Ground-state bootstrap of an anharmonic well in a magnetic field

A spinless particle of unit mass and charge moves in ℝ², with ħ = 1, in a uniform field B = 1 across the plane. H = ½(p − A)² + V, with A = ½B(−y, x) and
  V = 0.5x² + 0.25x⁴ + y⁴ − 0.5x²y² − 2y.
Bound the ground energy E₀ on both sides.

Bounds, including those on V and trial energies, are rounded outwards (lower ones down, upper ones up). Widths and growth factors come from the printed numbers.

Expanded,
  H = 0.5p_x² + 0.5p_y² − 0.5xp_y + 0.5yp_x + 0.25x⁴ − 0.5x²y² + y⁴ + 0.625x² + 0.125y² − 2y.
Means are averaged over the symmetry x → −x with complex conjugation. The equations of motion are
  i[H, x] = p_x + 0.5y
  i[H, y] = p_y − 0.5x
  i[H, p_x] = 0.5p_y − x³ + xy² − 1.25x
  i[H, p_y] = −0.5p_x + x²y − 4y³ − 0.25y + 2
and stationarity gives
  O = x: ⟨p_x⟩ + 0.5⟨y⟩ = 0
  O = p_y: −0.5⟨p_x⟩ + ⟨x²y⟩ − 4⟨y³⟩ − 0.25⟨y⟩ + 2 = 0
  O = xy: ⟨xp_y⟩ + ⟨yp_x⟩ − 0.5⟨x²⟩ + 0.5⟨y²⟩ = 0
  O = xp_x: ⟨p_x²⟩ + 0.5⟨xp_y⟩ + 0.5⟨yp_x⟩ − ⟨x⁴⟩ + ⟨x²y²⟩ − 1.25⟨x²⟩ = 0
  O = yp_y: ⟨p_y²⟩ − 0.5⟨xp_y⟩ − 0.5⟨yp_x⟩ + ⟨x²y²⟩ − 4⟨y⁴⟩ − 0.25⟨y²⟩ + 2⟨y⟩ = 0
No operator lowers the ground energy, so ⟨O†[H, O]⟩ ≥ 0:
  O = x − iy: −⟨xp_y⟩ + ⟨yp_x⟩ + 0.5⟨x²⟩ + 0.5⟨y²⟩ + 1 ≥ 0
  O = p_x + ip_y: −0.5⟨p_x²⟩ − 0.5⟨p_y²⟩ + ⟨x³p_y⟩ + ⟨x²yp_x⟩ − ⟨xy²p_y⟩ − 4⟨y³p_x⟩ + 1.25⟨xp_y⟩ − 0.25⟨yp_x⟩ + 2⟨p_x⟩ + ⟨x²⟩ + 5.5⟨y²⟩ + 0.75 ≥ 0
  O = p_x − ip_y: 0.5⟨p_x²⟩ + 0.5⟨p_y²⟩ − ⟨x³p_y⟩ − ⟨x²yp_x⟩ + ⟨xy²p_y⟩ + 4⟨y³p_x⟩ − 1.25⟨xp_y⟩ + 0.25⟨yp_x⟩ − 2⟨p_x⟩ + ⟨x²⟩ + 5.5⟨y²⟩ + 0.75 ≥ 0
  O = p_x − ix: −⟨p_x²⟩ + 0.5⟨xp_y⟩ − 0.5⟨yp_x⟩ − ⟨x⁴⟩ + ⟨x²y²⟩ + 0.25⟨x²⟩ − 0.5⟨y²⟩ + 1.125 ≥ 0
  O = p_y − iy: −⟨p_y²⟩ + 0.5⟨xp_y⟩ − 0.5⟨yp_x⟩ + ⟨x²y²⟩ − 4⟨y⁴⟩ − 0.5⟨x²⟩ + 5.75⟨y²⟩ + 2⟨y⟩ + 0.625 ≥ 0
Products of x and p are Weyl-ordered.

The lowest Landau level and V ≥ −1.191, which a sum of squares proves, give E₀ ≥ −0.691. With mixed moments, H equals 0.5 + v†Gv, where the positive pivots of G's Gaussian elimination show that it is a sum of squares:
  v = (ip_y, p_x, y², x², y, ix, 1), G = [0.5, 0.157, 0.519, −0.13, 0.471, −0.25, −0.443; 0.157, 0.5, 0, 0, 0.25, −0.538, 0; 0.519, 0, 1, −0.25, 0, −0.094, −0.427; −0.13, 0, −0.25, 0.25, 0, 0.023, 0.015; 0.471, 0.25, 0, 0, 0.979, −0.34, −0.481; −0.25, −0.538, −0.094, 0.023, −0.34, 0.595, 0.08; −0.443, 0, −0.427, 0.015, −0.481, 0.08, 0.509], pivots ≈ 0.50, 0.45, 0.40, 0.19, 0.0045, 0.0012, 0.011
So E₀ ≥ 0.5.

By themselves, squares O†O with O above weight 2 add nothing, since their leading terms can't cancel. They count in the rows that impose both ⟨O†O⟩ ≥ 0 and ⟨O†[H, O]⟩ ≥ 0. The weights are 1 for x and y and 2 for each momentum. The table has the least and greatest ⟨H⟩ that the constraints allow, for all O up to a weight, from exactly checked semidefinite duals. The width between them is relative to E₀ − min V ≈ 1.84.

constraints | free moments | lower | upper | width | seconds
squares only | 16 | 0.51 | none | — | 0.02
both, weight 2 | 13 | 0.51 | 1.30 | 0.43 | 0.05
both, weight 3 | 27 | 0.6470 | 0.667 | 0.011 | 0.09
both, weight 4 | 43 | 0.651228 | 0.65161 | 2.1×10⁻⁴ | 0.4
both, weight 5 | 70 | 0.65125692 | 0.65125730 | 2.1×10⁻⁷ | 2

A trial state with 46 oscillator states a mode gives E₀ ≤ 0.65125698. With constraints left out at weight 3, each bound's distance from the opposite end of the best interval, [0.65125692, 0.65125698], grows by the factor in brackets:

restriction | lower | upper
momenta appear in no product | 0.639 (×2.9) | 1.27 (×39)
no O above weight 2 mixes variables | 0.637 (×3.3) | 0.693 (×2.7)
⟨O†[H, O]⟩ ≥ 0 only to weight 2, stationarity kept | 0.51 (×33) | 1.30 (×41)
⟨O†O⟩ only to weight 2 | 0.51 (×33) | 1.21 (×35)

With ⟨H⟩ at most the trial state's energy, the constraints bound other means, beside uncertified values.

mean of | certified at weight 3 | an optimum with squares only
L = xp_y − yp_x | [0.2057, 0.2157] | 0.21
x² + y² | [0.957, 0.974] | 1.04
y | [0.5918, 0.5997] | 0.56
x² − y² | [−0.182, −0.165] | −0.059
(x² + y²)² | [1.568, 1.603] | 1.37

The trial states (x + iy)ᵐ exp(−(x² + y²)/4v) have energies
  m = 0: 0.25/v + 0.75v + 3.25v² ≤ 1.351 at v = 0.3
  m = 1: 0.5/v − 0.5 + 1.5v + 9.75v² ≤ 2.468 at v = 0.27
At B = 0, weight 3 and a trial state put the ground energy in [0.5766, 0.5822], so the diamagnetic shift is in [0.06905, 0.07466]. In other fields, at weight 3:

B | E₀ | ⟨xp_y − yp_x⟩
0.5 | [0.594, 0.617] | [0.097, 0.113]
1.5 | [0.730, 0.748] | [0.316, 0.337]
2 | [0.841, 0.857] | [0.435, 0.459]